Ground-state conditions on ⟨Z⟩ for the mixed-field Ising model on the square-octagon lattice, J = (1, −1), g = 3, h = 3.5

Spins 1/2 with Pauli matrices X, Y, Z sit on the infinite square-octagon lattice (4.8²). Its 2D cell has four sites (A1 to A4), and A4(0,−1) is A4 shifted by (0,−1) cells. Each cell's six bonds form two symmetry classes:
class 1, J₁ = 1: A1–A2, A1–A3, A2–A4, A3–A4 (making squares)
class 2, J₂ = −1: A1–A4(0,−1), A2–A3(1,0) (making dimers)
H = Σ J ZᵢZⱼ − h Σ Xᵢ − g Σ Zᵢ counts each bond once, with g = 3 and h = 3.5. Bound m, the mean of ⟨Z⟩ over the sites, from both sides, for every periodic state that has the least energy per site, e.

Bounds and ranges are rounded outwards (lower ends down, upper ends up). Widths and percentages come from the printed numbers.

Let z₁, z₂ be the means of ⟨ZZ⟩ over each class, x that of ⟨X⟩ over the sites and m that of ⟨Z⟩ over the sites. Then e = z₁ − 0.5 z₂ − 3.5 x − 3m. A ground state is stationary, ⟨[H, O]⟩ = 0 for any local O. It is also stable, ⟨P†[H, P]⟩ ≥ 0, as no local operator P can lower its energy (Bratteli–Kishimoto–Robinson). Both conditions are linear in the state, so they survive averaging over symmetries.

Call A1 site 0 and its neighbours A2, A3, A4(0,−1) sites 1 to 3. Then
  [H, Z₀]/2i = 3.5 Y₀
  [H, Y₀]/2i = 3X₀ − 3.5 Z₀ − X₀Z₁ − X₀Z₂ + X₀Z₃
For P = aZ₀ + ibY₀, stability reads a²(3.5 x) + 2ab(3.5) + b²(3m + 3.5 x − 2z₁ + z₂) ≥ 0 for all real a and b. In particular a = ±b gives 7x + 3m − 2z₁ + z₂ + 7 ≥ 0 and 7x + 3m − 2z₁ + z₂ − 7 ≥ 0.
Stationarity of Y₀Z₁, with equivalent strings merged, is
  −x + 3⟨X₀Z₁⟩ + 3.5 ⟨Y₀Y₁⟩ − 3.5 z₁ − ⟨X₀Z₁Z₂⟩ + ⟨X₀Z₁Z₃⟩ = 0.

Any state bounds e from above. These repeat a unit along the given cell vectors, perhaps with commuting or disjoint gates on top, so that interval arithmetic can evaluate them on the infinite lattice.
optimized unit | repeated by | e ≤
four unentangled spins | (1,0) (0,1) | −4.4233
four spins with 6 commuting gates exp(−iθSᶻSᶻ), one a bond, in local axes | (1,0) (0,1) | −4.4633
one 16-site cluster | (2,0) (0,2) | −4.4569
one 16-site cluster joined by four 4-site gates | (2,0) (1,−2) | −4.4646

The matrix ⟨P†Q⟩ over any list of operators is positive semidefinite in every state. A ground state averaged over symmetries keeps its energy, so entries can be equated under translations and 8 point operations, and many vanish or coincide by spin symmetries and time reversal. Optimizing over the remaining entries, or moments, is a semidefinite program, whose dual certificate is verified in interval arithmetic. The list is centred on A1, with 1 included, and reach is the sum of an operator's sites' distances from the centre, in bonds. This positivity uses X, Y, Z to reach 3 (51); H's own bond strings to reach 7 (33); other Pauli strings on bonds to reach 1 (24); products of spins two steps apart to reach 2 (72). Stability uses X, Y, Z to reach 2 (27); bond strings to reach 1 (27). The equations come from those short products O of two listed operators whose commutator needs no new moment. Each row minimizes and maximizes m, and also e where no trial energy is assumed.
row | constraints | moments | equations | m | width, of the possible 2 | e | seconds for m
1 | positivity, and e at most the unentangled state's | 1311 | 0 | 0.432 to 0.653 | 11% | ≥ −4.4648 | 4
2 | positivity, and e at most the best trial state's | 1311 | 0 | 0.538 to 0.554 | 0.80% | ≥ −4.4648 | 4
3 | positivity and stationarity, with no trial state | 1311 | 62 | −0.715 to 0.546 | 63% | −4.4648 to 4.8663 | 3
4 | row 3, and stability for P on one site | 1311 | 62 | 0.535 to 0.546 | 0.55% | −4.4648 to −4.4193 | 4
5 | row 3, and stability for sums of one-site operators | 1338 | 74 | 0.545 to 0.546 | 0.050% | −4.4648 to −4.4629 | 4
6 | row 5, with bond strings in those sums | 1483 | 130 | 0.545 to 0.546 | 0.050% | −4.4648 to −4.4647 | 6
7 | row 6 without stationarity | 1483 | 0 | 0.545 to 0.547 | 0.10% | −4.4648 to −4.4647 | 7
8 | row 6, and e at most the best trial state's | 1483 | 130 | 0.545 to 0.546 | 0.050% | ≥ −4.4648 | 6
9 | row 8 with longer lists | 3318 | 392 | 0.545 to 0.546 | 0.050% | ≥ −4.4648 | 54

A row inherits any bound of a row whose constraints it includes, where that is tighter than its own solve gave. Row 9 takes other Pauli strings on bonds to reach 3 (72); three-spin products to reach 2 (81) for positivity and X, Y, Z to reach 3 (51) for stability. The trial energy alone (row 2) leaves a window of 0.016, stability and stationarity alone (row 6) leave 0.001, and together (row 8) they leave 0.001.

The rows' certificates aren't printed. Row 1 gives the best lower bound on e, and row 6 the best upper one. So −4.4648 ≤ e ≤ −4.4647. Diagonalizing 16 sites with periods (2,0) (0,2) gives an uncertified −4.4648.
The result is 0.545 ≤ m ≤ 0.546, from row 5. The unentangled state has 0.570, which is ruled out, and the best trial state has 0.546. Row 8 also bounds other symmetry-averaged means:
mean | proved range
z₁ | 0.244 to 0.245
z₂ | 0.363 to 0.365
x | 0.825 to 0.826
ZZ on A1–A4 (2 steps apart) | 0.310 to 0.311
ZZ on A1–A2(−1,0) (2 steps apart) | 0.290 to 0.291
ZZ on A1–A1(1,0) (3 steps apart) | 0.298 to 0.301

At other fields, row 6 needs no trial state to give:
h | m | e | width of e's range, relative to its lower end
0.5 | 0.969 to 0.970 | −2.5618 to −2.5617 | 0.0039%
1.5 | 0.798 to 0.799 | −2.9989 to −2.9987 | 0.0067%
2.5 | 0.650 to 0.651 | −3.6756 to −3.6755 | 0.0027%
4.5 | 0.469 to 0.470 | −5.3160 to −5.3158 | 0.0038%
5.5 | 0.411 to 0.412 | −6.2054 to −6.2053 | 0.0016%
7.5 | 0.327 to 0.328 | −8.0530 to −8.0528 | 0.0025%